Moment hierarchy for the spin-1/2 XYZ model on a seven-coordinated trigonal net, J = (1, 1, 1), η = 0.5, Δ = 0.4

Spins 1/2 with Pauli matrices X, Y, Z sit on an infinite seven-coordinated trigonal net. Its 3D cell has two sites (A1, A2), and A2(−1,−1,0) is A2 shifted by (−1,−1,0) cells. Each cell's seven bonds form three symmetry classes:
class 1, J₁ = 1: A1–A2(−1,−1,0), A1–A2(−1,0,−1), A1–A2(0,−1,−1) (making sheets)
class 2, J₂ = 1: A1–A2 (making dimers)
class 3, J₃ = 1: A1–A2(−1,0,0), A1–A2(0,−1,0), A1–A2(0,0,−1) (making sheets)
H = Σ J (XᵢXⱼ + η YᵢYⱼ + Δ ZᵢZⱼ) counts each bond once, with η = 0.5 and Δ = 0.4. Bound the ground-state energy per site, e.

Bounds and proved ranges are rounded outwards (lower ends down, upper ends up). Gaps and percentages come from the printed numbers.

Let x₁, x₂, x₃ be the means of ⟨XX⟩ over each class, y₁, y₂, y₃ those of ⟨YY⟩ over each class and z₁, z₂, z₃ those of ⟨ZZ⟩ over each class. Then e = 1.5 x₁ + 0.5 x₂ + 1.5 x₃ + 0.75 y₁ + 0.25 y₂ + 0.75 y₃ + 0.6 z₁ + 0.2 z₂ + 0.6 z₃. One bond splits into blocks with ZZ = −1 and 1, with levels −1.9, 1.1, −0.1, 0.9. Term by term, e ≥ −(7/2) × 1.9 = −6.6500.

Any state bounds e from above. These repeat a unit along the given cell vectors, perhaps with commuting or disjoint gates on top, so that interval arithmetic can evaluate them on the infinite lattice.
optimized unit | repeated by | e ≤
two unentangled spins | (1,0,0) (0,1,0) (0,0,1) | −3.5 + 10⁻⁶
two spins with 7 commuting gates exp(−iθSᶻSᶻ), one a bond, in local axes | (1,0,0) (0,1,0) (0,0,1) | −3.6158
one 16-site cluster | (2,0,0) (0,2,0) (0,0,2) | −3.5634
one 16-site cluster joined by four 4-site gates | (2,0,0) (0,2,0) (0,0,2) | −3.5978

The matrix ⟨P†Q⟩ over any list of operators is positive semidefinite in every state. A ground state averaged over symmetries keeps its energy, so entries can be equated under translations and 12 point operations, and many vanish or coincide by spin symmetries and time reversal. Optimizing over the remaining entries, or moments, is a semidefinite program, whose dual certificate is verified in interval arithmetic. The list is centred on A1, with 1 included, and reach is the sum of an operator's sites' distances from the centre, in bonds. For example, with A1, A2(−1,−1,0), A2, A2(−1,0,0) as sites 0 to 3, the matrix's real part includes
P \ Q | X₀ | X₁ | X₂ | iZ₀Y₂ | iZ₀Y₃
X₀ | 1 | x₁ | x₂ | y₂ | y₃
X₁ | x₁ | 1 | ⟨X₁X₂⟩ | 0 | 0
X₂ | x₂ | ⟨X₁X₂⟩ | 1 | −z₂ | 0
iZ₀Y₂ | y₂ | 0 | −z₂ | 1 | ⟨Y₂Y₃⟩
iZ₀Y₃ | y₃ | 0 | 0 | ⟨Y₂Y₃⟩ | 1

rung | operators added (how many) | moments | e ≥ | relative gap to −3.6158 | seconds
1 | X, Y, Z to reach 1 (24); H's own bond strings to reach 1 (21) | 21 | −3.7632 | 4.1% | <0.1
2 | X, Y, Z to reach 4 (528); H's own bond strings to reach 3 (147) | 1299 | −3.7632 | 4.1% | 3
3 | other Pauli strings on bonds to reach 1 (42) | 1299 | −3.6301 | 0.40% | 4
4 | other Pauli strings on bonds to reach 3 (294) | 2286 | −3.6291 | 0.37% | 11

Starting from rung 3's −3.6301, each group of operators is either dropped or extended by one shell:
operators | e ≥ if dropped | next reach (how many) | moments | e ≥ if extended
X, Y, Z | −3.7632 | not run | – | –
H's own bond strings | −3.6301 | not run | – | –
other Pauli strings on bonds | −3.7632 | 3 (294) | 2286 | −3.6291

Rung 4 raises the −6.6500 found by hand to −3.6291, with a separate certificate that isn't printed. So −3.6291 ≤ e ≤ −3.6158, which is 0.1158 to 0.1291 below the unentangled state's −3.5. Diagonalizing 16 sites with periods (2,0,0) (0,2,0) (0,0,2) gives an uncertified −3.6243. Minimizing and maximizing a mean under rung 3 and e ≤ −3.6158 bounds it too.
symmetry-averaged mean | rung 4, uncertified | best trial state | proved range
x₁ | −0.962 | −0.968 | −0.984 to −0.928
x₂ | −0.962 | −0.968 | −0.986 to −0.923
x₃ | −0.962 | −0.968 | not run
y₁ | −0.084 | −0.072 | not run
y₂ | −0.084 | −0.072 | not run
y₃ | −0.085 | −0.072 | not run
z₁ | −0.082 | −0.072 | not run
z₂ | −0.082 | −0.072 | not run
z₃ | −0.083 | −0.072 | −0.127 to −0.040
XX on A1–A1(1,0,0) (2 steps) | 0.955 | not run | 0.916 to 0.980
XX on A1–A1(1,−1,0) (2 steps) | 0.954 | not run | 0.915 to 0.980
XX on A1–A2(−1,−1,−1) (3 steps) | −0.953 | not run | −0.981 to −0.906
XX on A1–A2(1,−1,−1) (3 steps) | −0.953 | not run | not run
XX on A1–A1(2,0,0) (4 steps) | 0.953 | not run | not run

At other values of Δ, rung 3 and a state with commuting gates, its repeating unit and angles chosen afresh for each row, give these bounds, beside some of the rung's uncertified means:
Δ | e ≥ | e ≤ | relative gap | z₁ | z₂ | z₃ | XX on A1–A1(1,0,0)
−0.2 | −3.5153 | −3.5130 | 0.065% | −0.03 | −0.03 | −0.03 | 0.99
0 | −3.5410 | −3.5362 | 0.14% | −0.05 | −0.05 | −0.05 | 0.99
0.2 | −3.5790 | −3.5706 | 0.24% | −0.06 | −0.06 | −0.06 | 0.97
0.6 | −3.6964 | −3.6714 | 0.68% | −0.11 | −0.11 | −0.11 | 0.93
0.8 | −3.7846 | −3.7369 | 1.3% | −0.15 | −0.15 | −0.15 | 0.88
1.2 | −4.5215 | −4.4636 | 1.3% | −0.90 | −0.90 | −0.90 | 0.08